Bounds from closed walks for the mass-imbalanced Hubbard model on a chain with four-rings and four sites per cell at n = 1

Spin-½ electrons move on an infinite one-dimensional lattice with sites A, B, C and D in each cell. Each cell's bonds, with the far end's cell offset in brackets, are of three types:
  α: A–B, A–D, B–C, C–D, with t↑ = 1, t↓ = 0.4
  β: B–B(1), D–D(1), with t↑ = 1, t↓ = 0.4
  γ: B–D(1), with t↑ = 1.5, t↓ = 0.6
Coordination numbers are 2 for A and C, and 5 for B and D.

  H = Σ_bonds [−t↑ T↑_ij − t↓ T↓_ij] + Σ_sites U d_i,

with T↑_ij = c†_i↑ c_j↑ + h.c., T↓_ij = c†_i↓ c_j↓ + h.c., n_i = n_i↑ + n_i↓ and d_i = n_i↑ n_i↓. Here U = 4. There is n = 1 electron per site, with any magnetization, and e is the ground-state energy per site. What do closed walks prove about e and ⟨d⟩?

Bounds are rounded outwards (lower ones down, upper ones up). Gaps come from the printed bounds, as does the percentage after “at least”, which is rounded down.

The Langer–Mattis bound. The lattice is bipartite, so averaging over particle–hole conjugation makes every ⟨n_iσ⟩ = ½. Then b_iσ = (2n_i,−σ − 1)c_iσ has {b, b†} = 1 and ⟨{c, b†}⟩ = 0, so c and b obey Pauli's principle as two orbitals would. Since d = (c†b + b†c)/4 + n_σ/2, H is quadratic in them apart from U/4 per site, and a level ε of the spin-up hopping matrix gives the block [[ε, 5/7], [5/7, 0]] for spin up and 0.4 times that for spin down, with U shared in the ratio of the hoppings. Filling the negative levels gives
  e ≥ 1 − avg √(0.49ε² + 1),
where avg is the mean over that matrix's spectrum. The Fermi sea of the mean hopping in a staggered magnetic field ±Δ has ⟨d_i⟩ = ¼ − m_i², m_i being its staggered shift of ⟨n_i↑⟩. With |U|m² ≥ 2Δm − Δ²/|U|,
  e ≤ 1 + Δ²/4 − avg √(0.49ε² + Δ²).

At wave number k the levels solve ε⁴ + (4 cos k)ε³ − (4.25 − 2 cos 2k)ε² − (2 cos k)ε = 0. Let w count the walks of j steps to each site, weighted by the product of their t. Then Σw², averaged over the start, is M_2j = avg ε^2j.
  From A (and likewise C), by j:
    1: 1 on B, D. Σw² = 2.
    2: 2.5 on B(−1), D(1); 2 on A, C; 1 on D(−1), B(1). Σw² = 22.5.
    3: 11.25 on B, D; 4 on B(−2), D(2); 3.5 on A(−1), C(−1), A(1), C(1); 1 on D(−2), B(2). Σw² = 336.125.
    4: 39.125 on B(−1), D(1); 25.25 on D(−1), B(1); 22.5 on A, C; 5.5 on B(−3), D(3); 5 on A(−2), C(−2), A(2), C(2); 1 on D(−3), B(3). Σw² ≈ 5511.7.
  From B (and likewise D), by j:
    1: 1.5 on D(1); 1 on B(−1), A, C, B(1). Σw² = 6.25.
    2: 6.25 on B; 5 on D; 3 on D(2); 2.5 on A(1), C(1); 1 on B(−2), A(−1), C(−1), B(2). Σw² = 89.5625.
    3: 22.375 on D(1); 16.75 on B(−1), B(1); 11.25 on A, C; 8.5 on D(−1); 4.5 on D(3); 4 on A(2), C(2); 1 on B(−3), A(−2), C(−2), B(3). Σw² ≈ 1443.4.
    4: 89.5625 on B; 78.5 on D; 60 on D(2); 39.125 on A(1), C(1); 32.5 on B(−2), B(2); 25.25 on A(−1), C(−1); 12 on D(−2); 6 on D(4); 5.5 on A(3), C(3); 1 on B(−4), A(−3), C(−3), B(4). Σw² ≈ 24477.
Carried on to j = 6, this gives M_2 = (2 × 2 + 2 × 6.25)/4 = 4.125, M_4 = (2 × 22.5 + 2 × 89.5625)/4 = 56.03125, M_6 ≈ 889.76, M_8 ≈ 14995, M_10 ≈ 260870 and M_12 ≈ 4630600. Numbers marked ≈ are rounded from exact fractions, which the later steps use.

In x = ε², the square root has negative even derivatives and positive odd ones. So Gauss's quadrature overestimates its mean, and Radau's, with an extra node at x = 0, underestimates it.
  One Gauss node, at M_2: e ≥ 1 − √(0.49 × 4.125 + 1) ≥ −0.7382.
  One Radau node, at M_4/M_2 = 163/12 with weight M_2²/M_4 = 99/326, and Δ = 1.7: 1 + 0.7225 − (227/326) × 1.7 − (99/326)√(0.49 × 163/12 + 2.89) gives e ≤ −0.3995.
More nodes are zeros of the orthogonal polynomials P_(j+1) = εP_j − a_j P_(j−1), with a_j = 4.125, 227/24, 24704/7491, ≈5.7247, ≈4.3434, ≈5.3466. An equation with ≈ has rounded coefficients, and the nodes solve the exact one. Each sum is of weight × square root, and its bound is certified from unrounded values.
  Gauss, to M_6: 9988x² − 168609x + 135872 = 0 at 0.84849 and 16.03267; 0.78422 × 1.18986 + 0.21578 × 2.97590 ≈ 1.57525, so e ≥ −0.5753.
  Radau, to M_8, Δ = 1.7: x² − 22.606x + 91.365 ≈ 0 at 5.27036 and 17.33553; 0.59264 × 1.70000 + 0.24341 × 2.33933 + 0.16395 × 3.37408 ≈ 2.13008, so e ≤ −0.4075.
  Gauss, to M_10: x³ − 26.949x² + 164.69x − 59.086 ≈ 0 at 0.38236, 8.60134 and 17.96562; 0.69868 × 1.08966 + 0.16611 × 2.28356 + 0.13521 × 3.13100 ≈ 1.56399, so e ≥ −0.5640.
  Radau, to M_12, Δ = 1.7: x³ − 32.296x² + 285.55x − 547.58 ≈ 0 at 2.64302, 11.27040 and 18.38251; 0.52869 × 1.70000 + 0.23093 × 2.04575 + 0.12713 × 2.90043 + 0.11325 × 3.44927 ≈ 2.13056, so e ≤ −0.4080.
Walks of 16 steps give −0.5625 ≤ e ≤ −0.4080, and of 24 or 32 steps give −0.5621 ≤ e ≤ −0.4080, in <0.1 s. By Radau's rule the lower formula is at most −0.5620.

Anderson's bound instead spreads one cell of H − μN over equivalent terms of an operator h on the sites B0 A1 B1 C1 D1 D2, numbered from 1, and takes its lowest level over all particle numbers. Sites are named by position, so B1 is site B of cell 1. The best weights, at μ = 2, round to
  h = −1.6(T↓_23 + T↓_25 + T↓_34 + T↓_45)/4 − 0.8(T↓_13 + T↓_56)/2 − 0.6(T↓_15 + T↓_36)/2 − 4(T↑_23 + T↑_25 + T↑_34 + T↑_45)/4 − 2(T↑_13 + T↑_56)/2 − 1.5(T↑_15 + T↑_36)/2 + 8(d_2 + d_4)/2 − 0.07(d_1 + d_6)/2 + 8.07(d_3 + d_5)/2 − 4(n_2 + n_4)/2 + 0.04(n_1 + n_6)/2 − 4.04(n_3 + n_5)/2.
With 0, 1, 2, … electrons the lowest levels are about 0.00, −4.39, −6.82, −8.47, −9.93, −10.216, −10.214, −10.212, −9.92, −8.47, −6.82, −4.39, 0.00. The proved minimum gives e ≥ [−10.2162 + 2 × 4]/4 ≥ −0.5541. A separate certificate, not shown, has less rounded coefficients, and its own minimum over all particle numbers gives −0.5535.
Below, U varies, and the best bounds' gap is relative to |upper bound|.
U | Langer–Mattis | cluster | upper bound | gap
1 | −0.8086 | −0.8521 | −0.7443 | 8.6%
2 | −0.7064 | −0.7232 | −0.5964 | 18%
4 | −0.5621 | −0.5535 | −0.4080 | 36%
8 | −0.3896 | −0.3653 | −0.2364 | 55%
16 | −0.2313 | −0.2055 | −0.1240 | 66%
The cluster is better at U = 4, 8 and 16. At large U the two formulas tend to −4.0425/|U| and −2.02125/|U|.

At U = 4, a matrix-product state of bond dimension 100 improves the upper bound to −0.4563, so at least 31% of the gap between the two 32-step bounds lies on the upper side. Thus −0.5535 ≤ e ≤ −0.4563. The lower bound comes from the separate certificate for the cluster. Since e is concave in U with slope ⟨d⟩, the chord to U = 8 gives ⟨d⟩ ≥ (−0.3653 + 0.4563)/4 ≥ 0.022, and that to U = 1 gives ⟨d⟩ ≤ (−0.4563 + 0.8086)/3 ≤ 0.118. Uncertified, the lower formula's slope is 0.059, and the best trial state has 0.066.